Building the Kantorovich potential of three electrons on 11 sites of a diamond lattice

A finite lattice model has three electrons, at most two per site. With coordinates in units of 1/√3, the sites are A (3,1,0), B (1,3,0), C (4,0,1), D (2,2,1), E (1,1,2), F (5,1,2), G (3,3,2), H (2,0,3), J (0,2,3), K (4,2,3), L (3,1,4). The Coulomb pair energy 60/r is rounded to w = 60, 37, 31, 26, 24, 21, 20 at squared distances r² = 1, 8/3, 11/3, 16/3, 19/3, 8, 9. A pair on one site has w = 180. The mean occupations are ρ = A 0.4, B 0.4, C 0.3, D 0.3, E 0.3, F 0.2, G 0.3, H 0.2, J 0.2, K 0.2, L 0.2. A plan is a mixture of configurations (lists of occupied sites) with these means, and V is the least mean repulsion of any plan. No quantum state with these occupations has less.

The pair energies are
    A   B   C   D   E   F   G   H   J   K   L
A 180  37  60  60  37  37  37  31  24  31  26
B     180  24  60  37  21  37  24  31  24  21
C         180  37  31  60  31  37  21  37  31
D             180  60  31  60  37  37  37  31
E                 180  26  37  60  60  31  37
F                     180  37  31  20  60  37
G                         180  31  31  60  37
H                             180  37  37  60
J                                 180  26  31
K                                     180  60
L                                         180

Given any potential u on the sites, call a configuration's repulsion minus its sum of u its net energy. If c is the lowest of the 275 net energies, averaging gives V ≥ c + Σ u_i ρ_i. Start from the Hartree potential Σ_j w_ij ρ_j, rounded: u = A 175, B 158, C 155, D 184, E 165, F 135, G 161, H 141, J 126, K 144, L 133. The lowest is AEG, with c = 111 − 175 − 165 − 161 = −390, so V ≥ −390 + 468.5 = 78.5.

If every lowest configuration has at most k electrons in a set S, but ρ(S) > k, raising u on S by δ gains δ(ρ(S) − k), until a fuller configuration ties. Each step scans many sets for an S with a large gain. It lists the configurations that are lowest, then one that ties with them soonest and its present net energy. A site written twice counts double, and is raised by 2δ.
1. S = DFHJ has ρ = 0.9 but gets none from AEG. ABH has 1 there, at 92 − 175 − 158 − 141 = −382, so δ = 8. Now u = (175, 158, 155, 192, 165, 143, 161, 149, 134, 144, 133), c = −390, V ≥ 85.7.
2. S = CFKL has ρ = 0.9 but gets none from ABH, AEG. BCE has 1 there, at 92 − 158 − 155 − 165 = −386, so δ = 4. Now u = (175, 158, 159, 192, 165, 147, 161, 149, 134, 148, 137), c = −390, V ≥ 89.3.
3. S = BFGJL has ρ = 1.3 but gets 1 from ABH, AEG, BCE, CDJ. ABL has 2 there, at 84 − 175 − 158 − 137 = −386, so δ = 4. Now u = (175, 162, 159, 192, 165, 151, 165, 149, 138, 148, 141), c = −394, V ≥ 90.5.
4. S = BDEGHJKL has ρ = 2.1 but gets 2 from ABH, ABL, AEG, BCE, BCG, BEF, CDJ. BGH has 3 there, at 92 − 162 − 165 − 149 = −384, so δ = 10. Now u = (175, 172, 159, 202, 175, 151, 175, 159, 148, 158, 151), c = −414, V ≥ 91.5.
5. S = K has ρ = 0.2 but gets none from ABH, ABL, AEG, BCE, BCG, BEF, BGH, CDJ. ABK has 1 there, at 92 − 175 − 172 − 158 = −413, so δ = 1. Now u = (175, 172, 159, 202, 175, 151, 175, 159, 148, 159, 151), c = −414, V ≥ 91.7.
6. S = DFGKL has ρ = 1.2 but gets at most 1 from ABH, ABK, ABL, AEG, BCE, BCG, BEF, BEK, BGH, CDJ. BDF has 2 there, at 112 − 172 − 202 − 151 = −413, so δ = 1. Now u = (175, 172, 159, 203, 175, 152, 176, 159, 148, 160, 152), c = −415, V ≥ 91.9.
7. S = ACEFGHHJJKKLL has ρ = 3.1 but gets at most 3 from ABK, ABL, AEG, BCG, BDF, BDL, BEF, BEK, BGH, CDJ, CDL, DFH, DFJ. AEK has 4 there, at 99 − 175 − 175 − 160 = −411, so δ = 4. Now u = (179, 172, 163, 203, 179, 156, 180, 167, 156, 168, 160), c = −427, V ≥ 92.3.
8. S = ABCCEFFGHJKL has ρ = 3.2 but gets at most 3 from ABK, ABL, AEG, AEK, AGH, BEK, BGH, CDJ, CDL, DFH, DFJ, DHK, DJK. BCG has 4 there, at 92 − 172 − 163 − 180 = −423, so δ = 4. Now u = (183, 176, 171, 203, 183, 164, 184, 171, 160, 172, 164), c = −439, V ≥ 93.1.

The lowest configurations can now be mixed into ρ, and such a plan attains the bound:
probability | configuration | repulsion | sum of u
0.2 | AEK | 37 + 31 + 31 = 99 | 538
0.1 | ABL | 37 + 26 + 21 = 84 | 523
0.1 | AGH | 37 + 31 + 31 = 99 | 538
0.1 | BCG | 24 + 37 + 31 = 92 | 531
0.1 | BEF | 37 + 21 + 26 = 84 | 523
0.1 | BGH | 37 + 24 + 31 = 92 | 531
0.1 | CDJ | 37 + 21 + 37 = 95 | 534
0.1 | CDL | 37 + 31 + 31 = 99 | 538
0.1 | DFJ | 31 + 37 + 20 = 88 | 527
Hence V = 0.2·99 + 0.1·84 + 0.1·99 + 0.1·92 + 0.1·84 + 0.1·92 + 0.1·95 + 0.1·99 + 0.1·88 = 93.1, which is 141 below the mean field, ½Σ_ij w_ij ρ_i ρ_j = 234.1. Relative to that 141, the gap was 10% initially, 2.7% after step 2, 1.1% after step 4, 0.85% after step 6 and 0.57% after step 7.

An error in the potential leaves the bound valid, at this price:
change | a lowest configuration | change in c | change in Σ u_i ρ_i | loss
u_A + 5 | ABK | −5 | 2 | 3
u_A − 5 | BCG | 0 | −2 | 2
u_C + 5 | BCG | −5 | 1.5 | 3.5
u_C − 5 | ABK | 0 | −1.5 | 1.5
u_E + 5 | AEG | −5 | 1.5 | 3.5
u_E − 5 | ABK | 0 | −1.5 | 1.5
u_F + 5 | BEF | −5 | 1 | 4
u_F − 5 | ABK | 0 | −1 | 1